Temple and Schur bounds for Cr₃ as a triangle

All 3 sites are Cr³⁺ (s = 3/2). H = Σ J Sᵢ·Sⱼ over 3 bonds (model values, cm⁻¹):
J = 18 on 2–3
J = 16 on 1–3
J = 7 on 1–2
Bound E(S), the lowest energy of total spin S, and find the ground state's spin.

Bounds are rounded outwards (lower ones down, upper ones up), and the terms of Schur's sum are rounded up. Errors and differences come from the printed numbers.

With S(…) summing spins, H is H₀ = 7 S₁·S₂ + 16 S(1,2)·S₃ plus V = 2 S₂·S₃. If S(1,2) has spin a, H₀ has Kambe's levels ε = −4.5 a(a+1) + 8 S(S+1) − 56.25. Also 2 S₂·S₃ ≥ −2×(3/2)×(3/2 + 1) = −7.5.

By Weyl, a sector's nth level is at least its nth ε − 7.5; ρ is this bound for n = 2. Its first Kambe state has ⟨H⟩ = η ≥ E, where each bond of V adds J × projection factors × the dot product of the groups it joins. V's squared elements w to other states follow from 6j symbols, and only nonzero ones are listed. Temple gives E ≥ η − Σw/(ρ − η) if η < ρ. The Schur complement gives E ≥ L if L < ρ and Σ w/(ε − 7.5 − L) ≤ η − L.

S = 3/2, 4 multiplets: a = 3 at ε = −80.25, 2 at −53.25, 1 at −35.25, 0 at −26.25.
  η = −80.25 + 2×(1/2)×(−6) = −86.25, and ρ = −60.75.
  To a = 2 at −53.25: w = 2²×63/80 = 3.15
  Temple: E ≥ −86.25 − 3.15/25.5 ≥ −86.374.
  Schur: L = −86.373 works, as 3.15/25.623 ≤ 0.123 ≤ 0.123.

S = 1/2, 2 multiplets: a = 2 at ε = −77.25, 1 at −59.25.
  η = −77.25 + 2×(1/2)×(−9/2) = −81.75, and ρ = −66.75.
  To a = 1 at −59.25: w = 2²×3/4 = 3
  Temple: E ≥ −81.75 − 3/15 ≥ −81.950.
  Schur: L = −81.948 works, as 3/15.198 ≤ 0.1974 ≤ 0.198.

Diagonalization certifies −86.355308 ≤ E(3/2) ≤ −86.355307. Errors from that upper end, relative to η − E ≈ −86.25 + 86.355307 = 0.105307, with Schur and Ritz keeping the lowest Kambe states exactly:
  Weyl: ≥ −87.75 (1324%)
  Temple: ≥ −86.374 (18%)
  1 state: ≥ −86.373 (17%), ≤ −86.25 (100%)
  2 states: ≥ −86.355404 (0.092%), ≤ −86.35463 (0.64%)
  3 states: ≥ −86.355308 (<0.01%), ≤ −86.355302 (<0.01%)
Second-order perturbation theory, −86.25 − 3.15/27 ≈ −86.367, is too low by 11% of η − E.

For other spins Weyl gives E(5/2) ≥ −47.75 from a = 3, E(7/2) ≥ 8.25 from a = 3, E(9/2) ≥ 80.25 from a = 3. So S = 3/2 is lowest, by between −81.948 + 86.355307 = 4.407307 and −81.75 + 86.355308 = 4.605308 cm⁻¹.